One qubit and two modes with longitudinal and transverse coupling

With Pauli matrices X, Y, Z and untruncated oscillators a and b, in units of a's quantum,
H = 1.5Z + a†a + 0.5b†b + 0.8Z(a + a†) + 0.5X(b + b†).
Bound the ground energy E from below, by sums of squares and by constraints on the ground state's moments.

Bounds are rounded outwards (lower ones down, upper ones up). Gaps and percentages come from the printed numbers, unless stated otherwise.

H is real and commutes with Z(−1)^(b†b). A Ritz state with up to 10 quanta gives E ≤ −2.18874851, which is S ≈ 0.689 below the uncoupled level at −1.500. Dropping the squares A†A with A = 0.8Z + a and 0.5A†A with A = X + b leaves −1.14 + 1.5Z, so E ≥ −2.6400, a gap of 0.65 S.

Any other squares A†A may be dropped too, if what remains acts on the qubit alone. Letting A combine a, a†, b, b† and qubit operators of the same symmetry gives −2.2275, closing 91% of that gap. Further terms in A, the best pair first, with the runners-up in brackets:
iYb and iYb†: −2.2042, 97% closed (in their place, the pair with iYa would reach about −2.2042 and that with Xb −2.2105).
Za and Za†: −2.18962, 99.8% closed (in their place, the pair with Xb would reach about −2.19992 and that with Xa −2.20181).

Pruned and rounded, such a certificate is H = R + Σ Qᵢⱼvᵢ†vⱼ, with Q positive semidefinite and given by its lower triangle:
v = (1, Z, a, a†, iYb, iYb†),
Q = [0.727; 0.75, 1.424; −0.047, 0.737, 0.989; 0.047, 0.063, 0, 0.011; 0.165, 0.279, 0.006, 0.063, 0.452; 0.165, 0.221, 0.063, 0.006, 0, 0.048].
Expanding reproduces H's terms with oscillators, here up to adjoints:
Za: 0.737 + 0.063 = 0.8
Xb: 0.279 + 0.221 = 0.5
a†a: 0.989 + 0.011 = 1
b†b: 0.452 + 0.048 = 0.5
a: −0.047 + 0.047 = 0
iYb: 0.165 − 0.165 = 0
iYab: −0.063 + 0.063 = 0
iYb†a: −0.006 + 0.006 = 0
What remains is R = −2.21, so E ≥ −2.21. This short version closes 95% of the first gap.

Allowing every A that is linear in the oscillators is the same as minimizing ⟨H⟩ over moments of degree 2 with all ⟨A†A⟩ ≥ 0, and gives −2.18887. An eigenstate also has ⟨[H, O]⟩ = 0, which that optimum violates. For example, with shares from unrounded bounds:
[H, Za] = −0.8 − Za − i(Yab + Yb†a) has the mean 0.0010. Imposed alone, it closes under 1% of what is left.
[H, iYb] = −0.5Z + 3Xb − 0.5iYb + 1.6(Xab + Xa†b) − Zb² − Zb†b has the mean 0.0017. Imposed alone, it closes under 1% of what is left.
A ground state has ⟨O†[H, O]⟩ ≥ 0 as well, since O cannot lower its energy. The cases that limit the fourth moments are
O = a²: ⟨1.6Za†²a + 2a†²a²⟩ ≤ 0.
O = ab: ⟨0.5Xa†b†a + 0.8Za†b†b + 1.5a†b†ab⟩ ≤ 0.
O = b²: ⟨Xb†²b + b†²b²⟩ ≤ 0.

In the table O runs over the products whose commutator fits the degree, and ⟨Oᵢ†[H, Oⱼ]⟩ is a positive matrix.
constraints | moments | lower bound | gap/S | time
degree 2: squares | 17 | −2.18887 | 1.8e-4 | 8 ms
and [H, O] | 17 | −2.188817 | 9.9e-5 | 9 ms
and O†[H, O] | 17 | −2.188817 | 9.9e-5 | 20 ms
degree 4: squares alone | 75 | −2.18887 | 1.8e-4 | 30 ms
and O†[H, O] for O = a², ab, b² | 75 | −2.1887569 | 1.2e-5 | 30 ms
and [H, O] | 75 | −2.1887534 | 7.1e-6 | 40 ms
and O†[H, O] | 75 | −2.18874852* | 1.5e-8 | 50 ms
*Proved, but the solver was too inaccurate to tell whether these constraints give more.
Squares of degree 4 alone gain nothing, as their quartic terms cannot cancel. The solver's residuals are bounded with the ground state's ‖aᵏψ‖ ≤ 0.8ᵏ and ‖bᵏψ‖ ≤ 1, which follow from taking those powers for O. Maximizing ⟨H⟩ under the last row's constraints gives E ≤ −2.1887481 with no trial state.

With ⟨H⟩ held below the Ritz bound, the sixth row encloses these moments of the equal mixture of ground states:
moment | first row's optimum (uncertified) | proved
⟨Z⟩ | −0.979 | [−0.9795, −0.9794]
⟨Za⟩ | −0.773 | [−0.7732, −0.7731]
⟨Xb⟩ | −0.109 | [−0.1085, −0.1084]
⟨a²⟩ | 0.618 | [0.6184, 0.6186]
⟨a†a⟩ | 0.615 | [0.6149, 0.6150]
⟨b†b⟩ | 0.022 | [0.0218, 0.0220]